Bounds on the pair-binding energy of a seven-site cluster with 14 bonds in the attractive Hubbard model

The seven sites have one orbital each, and the 14 bonds are 1–2–3–4–5–6, 1–3, 1–4, 1–5, 1–6, 2–4, 2–5, 3–5, 3–7 and 4–7. The Hamiltonian is H = −t Σ hᵢⱼ + U Σ nᵢ↑nᵢ↓, where hᵢⱼ = Σσ (c†ᵢσ cⱼσ + h.c.) hops along a bond. Here t = 1 and U = −4, so energies are in units of t.

E(N) is the lowest energy of this finite lattice model with N electrons and any spin. We bound Δ = E(8) + E(6) − 2E(7).

Bounds are rounded outwards (lower ones down, upper ones up). Differences and percentages come from the printed numbers.

The one-electron levels are −4.372, −1, 0, 1 (twice), 1.372 and 2, so seven free electrons leave an open shell, with one in the two orbitals at 1.

energy | N = 6 | N = 7 | N = 8 | second difference
free electrons | −10.744 | −9.744 | −8.744 | 0.000
least interaction energy | −12 | −12 | −16 | −4
best determinant found (upper bounds) | −17.912 | −18.363 | −20.160 | −1.346
Lanczos vector (upper bounds) | −18.388 | −18.684 | −21.043 | −2.063

The Lanczos vectors have spins 0, 1/2 and 0. To prove Δ < 0, a lower bound on E(7) must exceed the mean of its neighbours' upper bounds, −19.7155. For each N we minimize ⟨H⟩ over moments for which ⟨A†B⟩ is a positive semidefinite matrix and ⟨A†(Σnᵢ − N)⟩ = 0, averaging over the eight permutations of the sites that preserve H, and verify the dual solution in interval arithmetic. For N = 7 every multiplet has a member with total Sᶻ = ½, so that is fixed too. Rung 0 draws A and B from 1, cᵢσ, nᵢ, nᵢ↑nᵢ↓, cᵢ↑cᵢ↓ and the spins Sᵢ, and each later rung adds a family, all together with adjoints, spin-rotated images and i ↔ j.

rung | added | most moments | seconds | E(6) ≥ | E(7) ≥ | E(8) ≥ | Δ ≥ | Δ ≤
0 | – | 91 | 0.1 | −22.745 | −21.745 | −24.745 | −10.122 | 4.059
1 | nᵢ↓cᵢ↑ on the 7 sites | 127 | 0.1 | −18.841 | −19.480 | −21.827 | −3.300 | −0.471
2 | c†ⱼ↓cᵢ↑cᵢ↓ on the 14 bonds | 323 | 0.3 | −18.767 | −19.265 | −21.660 | −3.059 | −0.901
3 | nᵢcⱼ↑ on the 14 bonds | 544 | 0.7 | −18.443 | −18.835 | −21.132 | −2.207 | −1.761
4 | c†c and cc on all 21 pairs (the D, Q and G conditions) | 783 | 2.2 | −18.430 | −18.764 | −21.098 | −2.160 | −1.903
5 | c†ₖ↓cᵢ↑cᵢ↓ on the 6 pairs i, k two bonds apart | 939 | 2.6 | −18.414 | −18.745 | −21.082 | −2.128 | −1.941
6 | nᵢcₖ↑ on the 6 pairs i, k two bonds apart | 1047 | 3.2 | −18.408 | −18.735 | −21.077 | −2.117 | −1.961
7 | Sᶻᵢcⱼ↑ + S⁻ᵢcⱼ↓ on the 14 bonds | 1472 | 7.3 | −18.399 | −18.718 | −21.066 | −2.097 | −1.995

Rung 1 is the first to prove Δ < 0, so no chemical potential makes N = 7 the ground state. Moving one electron between two separate copies that hold 7 each lowers their total energy by 1.995 to 2.097. Rung 3 shows that the determinants' −1.346 is too high. The last brackets on the three energies are 0.011, 0.034 and 0.023 wide, which makes that on Δ 0.102 wide, or 4.9% of the trial states' |Δ|.

Rung 7 gives these bounds when it is told less about the sector. With only the mean number fixed, it admits an equal mixture of 6 and 8 electrons, so no list of operators could prove Δ < 0.

rung 7 with | E(6) ≥ | E(7) ≥ | E(8) ≥ | Δ ≥ | Δ ≤
no condition on Sᶻ | −18.399 | −19.721 | −21.066 | −2.097 | 0.011
only ⟨Σnᵢ⟩ = N | −18.399 | −19.753 | −21.066 | −2.097 | 0.075

These are some of the last rung's uncertified moments, with the symmetry-averaged trial states' in brackets.

moment | N = 6 | N = 7 | N = 8
⟨n₁⟩ | 0.455 (0.450) | 0.544 (0.478) | 0.855 (0.849)
⟨n₂⟩ | 0.733 (0.726) | 1.489 (1.663) | 1.126 (1.111)
⟨n₆⟩ | 1.724 (1.737) | 1.668 (1.712) | 1.727 (1.747)
Σ⟨nᵢ↑nᵢ↓⟩ | 2.207 (2.202) | 2.573 (2.557) | 3.431 (3.427)

Around other electron numbers, rung 7 gives:

N | E(N) ≥ | E(N) ≤ | Δ ≥ | trial Δ | Δ ≤
3 | −11.240 | −11.239 | – | – | –
4 | −14.412 | −14.398 | 2.036 | 2.059 | 2.087
5 | −15.520 | −15.498 | −1.815 | −1.790 | −1.746
6 | −18.399 | −18.388 | 2.538 | 2.594 | 2.616
7 | −18.718 | −18.684 | −2.097 | −2.063 | −1.995
8 | −21.066 | −21.043 | 2.113 | 2.234 | 2.280
9 | −21.255 | −21.168 | −2.285 | −2.247 | −2.073
10 | −23.555 | −23.540 | 2.198 | 2.286 | 2.316
11 | −23.627 | −23.626 | – | – | –